Ground-state phase diagram of the Ising model on the rectangular lattice

The infinite rectangular lattice consists of the integer points (x, y), with metric R² = x² + 2y². Each site has a spin σ = ±1, and H = Σ J σᵢσⱼ + Σ Y σᵢσⱼσₖσₗ, counting each pair once, with couplings labelled by symmetry class. Y acts on every image of the 4-site cluster (0,0), (1,0), (2,0), (0,1) (4 per site).

class | R² | example | pairs per site
1 | 1 | (0,0) to (1,0) | 1
2 | 2 | (0,0) to (0,1) | 1
4 | 4 | (0,0) to (2,0) | 1

Bound the ground-state energy per site, E₀, for all real J₁, J₂, J₄ and Y.

With spatial averages C = ⟨σᵢσⱼ⟩ and U = ⟨σᵢσⱼσₖσₗ⟩, the energy per site is E = J₁C₁ + J₂C₂ + J₄C₄ + 4YU. An inequality that holds in every state of a small cluster can be averaged over all the cluster's symmetry images. That makes it a linear constraint on these moments in any configuration, periodic or not. Below, a, b, c, … are the values on a cluster's sites, in order, and brackets give the classes of their pairs.

On the straight row a (0,0), b (1,0), c (2,0) [ab, bc in class 1; ac in 4], ⟨(a−b+c)²⟩ = 3 − 4C₁ + 2C₄ ≥ 1, as the sum is odd, so L₁ = 1 − 2C₁ + C₄ ≥ 0.
On the sites of L₁, (a+b+c)² ≥ 1 gives L₂ = 1 + 2C₁ + C₄ ≥ 0.
On the 4-site cluster a (0,0), b (1,0), c (2,0), d (0,1), add these lines, whose means follow the arrows:
  −bc → −C₁
  −ad → −C₂
  abcd → U
Over 2⁴ states the least sum is −1, so L₃ = 1 − C₁ − C₂ + U ≥ 0.
On the sites of L₃, add:
  −bc → −C₁
  ad → C₂
  −abcd → −U
Over 2⁴ states the least sum is −1, so L₄ = 1 − C₁ + C₂ − U ≥ 0.
On the sites of L₃, add:
  bc → C₁
  −ad → −C₂
  −abcd → −U
Over 2⁴ states the least sum is −1, so L₅ = 1 + C₁ − C₂ − U ≥ 0.
On the sites of L₃, add:
  bc → C₁
  ad → C₂
  abcd → U
Over 2⁴ states the least sum is −1, so L₆ = 1 + C₁ + C₂ + U ≥ 0.
On a (0,0), b (1,0), c (2,0), d (0,1), e (2,1), add:
  de → C₄
  −(abcd + abce) → −2U
Over 2⁵ states the least sum is −1, so L₇ = 1 + C₄ − 2U ≥ 0.
On the sites of L₇, add:
  de → C₄
  abcd + abce → 2U
Over 2⁵ states the least sum is −1, so L₈ = 1 + C₄ + 2U ≥ 0.

These, with the obvious 1 − C₄ ≥ 0, enclose a polytope with 6 vertices. As E is linear, its least value at a vertex bounds E₀ from below.

vertex | k with Lₖ = 0 | C₁ | C₂ | C₄ | U | E
I | 1, 3, 4, 5, 7 | 1 | 1 | 1 | 1 | J₁ + J₂ + J₄ + 4Y
II | 1, 3, 4, 6, 8 | 1 | −1 | 1 | −1 | J₁ − J₂ + J₄ − 4Y
III | 2, 3, 5, 6, 8 | −1 | 1 | 1 | −1 | J₂ + J₄ − J₁ − 4Y
IV | 2, 4, 5, 6, 7 | −1 | −1 | 1 | 1 | J₄ + 4Y − J₁ − J₂
V | 1, 2, 3, 5, 7, 8 | 0 | 1 | −1 | 0 | J₂ − J₄
VI | 1, 2, 4, 6, 7, 8 | 0 | −1 | −1 | 0 | −J₂ − J₄

Periodic structures realize these:
I: σ = +1 everywhere.
II: σ = −1 only where y ≡ 0 mod 2 (2-site cell).
III: σ = −1 only where x ≡ 0 mod 2 (2-site cell).
IV: σ = −1 only where x + y ≡ 0 mod 2 (2-site cell).
V: σ = −1 only where x ≡ 0, 1 mod 4 (4-site cell).
VI: σ = −1 only where x + 2y ≡ 0, 1 mod 4 (4-site cell).

As all 6 are realized, the bound is always exact. A realized vertex is a ground state wherever no adjacent vertex (in brackets) is lower, for example:
IV: J₁ + J₂ ≥ 0 (I), J₁ ≥ 4Y (II), J₂ ≥ 4Y (III), J₁ + 2J₂ ≥ 2J₄ + 4Y (V), J₁ ≥ 2J₄ + 4Y (VI).
V: J₁ + 2J₄ + 4Y ≥ 0 (I), J₁ + 2J₄ ≥ 2J₂ + 4Y (II), 2J₄ ≥ J₁ + 4Y (III), 2J₄ + 4Y ≥ J₁ + 2J₂ (IV), J₂ ≤ 0 (VI).
VI: J₁ + 2J₂ + 2J₄ + 4Y ≥ 0 (I), J₁ + 2J₄ ≥ 4Y (II), 2J₂ + 2J₄ ≥ J₁ + 4Y (III), 2J₄ + 4Y ≥ J₁ (IV), J₂ ≥ 0 (V).

The last table starts from the box in which each moment has its own range, and admits the Lₖ by cluster size. It counts the region's vertices and those that a structure realizes. The searches whose results were kept took 0.6 s.

inequalities | vertices | realized | relative volume
none | 16 | 4 | 6.00
up to 3 sites | 12 | 4 | 3.00
up to 4 sites | 8 | 6 | 1.25
up to 5 sites | 6 | 6 | 1.00